How a potential on C2 polarizes the rest of 4-aminophenol

4-Aminophenol, C₆H₇NO, is the planar ring C(OH)–CH–CH–C(NH₂)–CH–CH, numbered 1 to 6 in that order, with O7 on C1 and N8 on C4. The ring atoms lie on a circle in the yz plane, with z pointing from its centre to C1 and numbers increasing from +z towards +y, and outside bonds are radial (120° angles within substituents, O–H turned towards the next ring atom). It has C1–C2 = 1.41, C2–C3 = 1.40, C3–C4 = 1.41, C4–C5 = 1.41, C5–C6 = 1.40, C6–C1 = 1.39, C1–O7 = 1.36, C4–N8 = 1.39, O–H = 0.97, C–H = 1.09 and N–H = 1.01 Å. Ĥ is the Coulomb Hamiltonian of 10 π electrons (48 more are frozen) in 8 orbitals: π₁² π₂² π₃² π₄² π₅² of Hartree–Fock (RHF) in cc-pVDZ, and the 3 virtual π combinations closest to the STO-3G space. Its rounded integrals define a finite-basis problem, not the continuum one. Energies are in Eh, with totals counted from E(RHF) = −360.609 Eh. The Fock levels are π₁ −0.573 (59% on O7), π₂ −0.513 (34% on N8), π₃ −0.416 (39% on N8), π₄ −0.335, π₅ −0.260, π₆ 0.239 (28% on C2), π₇ 0.272 (34% on C4) and π₈ 0.476 (19% on C4). Percentages are uncertified weights of orbitals on atoms and, below, of vectors in excitations i → a of the RHF determinant (only the largest are listed).

ψ is the lowest of 1176 ¹A′ states (in Cs), with energy E₀. Let O_b be the number of π electrons on atom b, in Löwdin-orthogonalized projections of the valence STO-3G functions. Adding −εO_a to Ĥ, where a is C2, changes ⟨O_b⟩ by εR_b to first order. Bound R_b, first when b is C6. Bounds are rounded outwards. Widths are taken from the printed bounds; other table entries, intermediate steps and diagnostics use unrounded values.

As an exception, the self-response's ratio to the uncoupled one comes from the printed numbers. Its range is rounded outwards.

R_b = 2⟨f|K⁻¹|g⟩, where K = Ĥ − E₀, and f and g are the parts of O_aψ and O_bψ orthogonal to ψ. An untimed diagonalization, then verified, supplies ψ and the gap in K ⪰ Δ for each symmetry in which f has a part:
symmetry | states | lowest state | Δ | f consists of | ‖f‖ | ‖g‖ | ⟨f, g⟩
¹A′ | 1175 | 54% π₅ → π₆ | 0.232 | 25% π₄ → π₆ and 15% π₃ → π₆ | 0.6043 | 0.6061 | 0.0063

For any x and y, with residuals r = f − Kx and s = g − Ky, J = ⟨f, y⟩ + ⟨x, s⟩ is off by ⟨r|K⁻¹|s⟩. As ‖2K⁻¹ − 1/Δ‖ ≤ 1/Δ, R_b lies in 2J + (⟨r, s⟩ ± ‖r‖‖s‖)/Δ (Barnsley–Robinson). With x = y = 0 this is (0.006311 ± 0.6043×0.6061)/0.232 ≈ [−1.56, 1.61]. Taking x = f/ω, with f's mean excitation energy ω = 0.505, and y likewise, gives 0.0505 + (0.007283 ± 0.1438×0.1424)/0.232 ≈ [−0.01, 0.18]. Later rows make J stationary in larger spaces: the span of O_cψ over all atoms c, or excitations of the determinant. Widths are relative to the uncertified R_b = 0.0768.
x and y | dimension | ms | 2J | centre shift | ± | R_b | relative width | R_a
x = y = 0 | 0 | 13 | 0 | 0.027 | 1.579 | [−1.56, 1.61] | 4130% | [0.00, 3.15]
x ∝ f, y ∝ g | 1 | 16 | 0.051 | 0.031 | 0.088 | [−0.01, 0.18] | 247% | [1.44, 1.63]
span of all O_cψ | 7 | 18 | 0.047 | 0.036 | 0.075 | [0.00, 0.16] | 208% | [1.46, 1.62]
singles | 15 | 29 | 0.112 | −0.075 | 0.548 | [−0.52, 0.59] | 1450% | [1.30, 2.41]
up to doubles | 135 | 31 | 0.085 | −0.014 | 0.387 | [−0.32, 0.46] | 1020% | [1.37, 2.16]
up to triples | 465 | 41 | 0.0782 | −0.0057 | 0.0221 | [0.050, 0.095] | 59% | [1.515, 1.560]
up to quadruples | 900 | 76 | 0.0769 | −0.0003 | 0.0087 | [0.067, 0.086] | 25% | [1.518, 1.536]
up to quintuples | 1125 | 110 | 0.0768296 | 0.0000054 | 0.0000404 | [0.076794, 0.076876] | 0.11% | [1.520364, 1.520455]

2J is no bound off the diagonal: it is too high in the row 'singles' and too low in 'x ∝ f, y ∝ g'. The 7 vectors made from the correlated ψ give an interval 4.9 times narrower than the 135 excitations of the determinant.

For all atoms, beside the uncertified sum over uncoupled RHF orbitals:
b | bonds from C2 | ⟨f, g⟩ | uncoupled | x ∝ f, y ∝ g | span of all O_cψ | up to quintuples | first of all the trial spaces to fix the sign
C2 | 0 | 0.3652 | 1.491 | [1.44, 1.63] | [1.46, 1.62] | [1.520364, 1.520455] | x ∝ f, y ∝ g
C1 | 1 | −0.1570 | −0.529 | [−0.73, −0.52] | [−0.71, −0.55] | [−0.62020, −0.62006] | x ∝ f, y ∝ g
C3 | 1 | −0.1771 | −0.617 | [−0.81, −0.61] | [−0.80, −0.63] | [−0.70004, −0.69990] | x ∝ f, y ∝ g
C4 | 2 | 0.0063 | 0.018 | [−0.01, 0.18] | [0.01, 0.17] | [0.08224, 0.08246] | span of all O_cψ
C6 | 2 | 0.0063 | 0.007 | [−0.01, 0.18] | [0.00, 0.16] | [0.076794, 0.076876] | up to triples
O7 | 2 | −0.0128 | −0.061 | [−0.114, −0.040] | [−0.108, −0.057] | [−0.08196, −0.08178] | x ∝ f, y ∝ g
C5 | 3 | −0.0300 | −0.311 | [−0.37, −0.17] | [−0.37, −0.20] | [−0.27916, −0.27902] | x ∝ f, y ∝ g
N8 | 3 | −0.0009 | 0.002 | [−0.06, 0.05] | [−0.033, 0.036] | [0.00133, 0.00159] | up to quintuples

Alternation of the sign with the number of bonds provably fails at O7 and N8. By the best bounds on R_a, the self-response is 1.01 to 1.02 times the uncoupled one.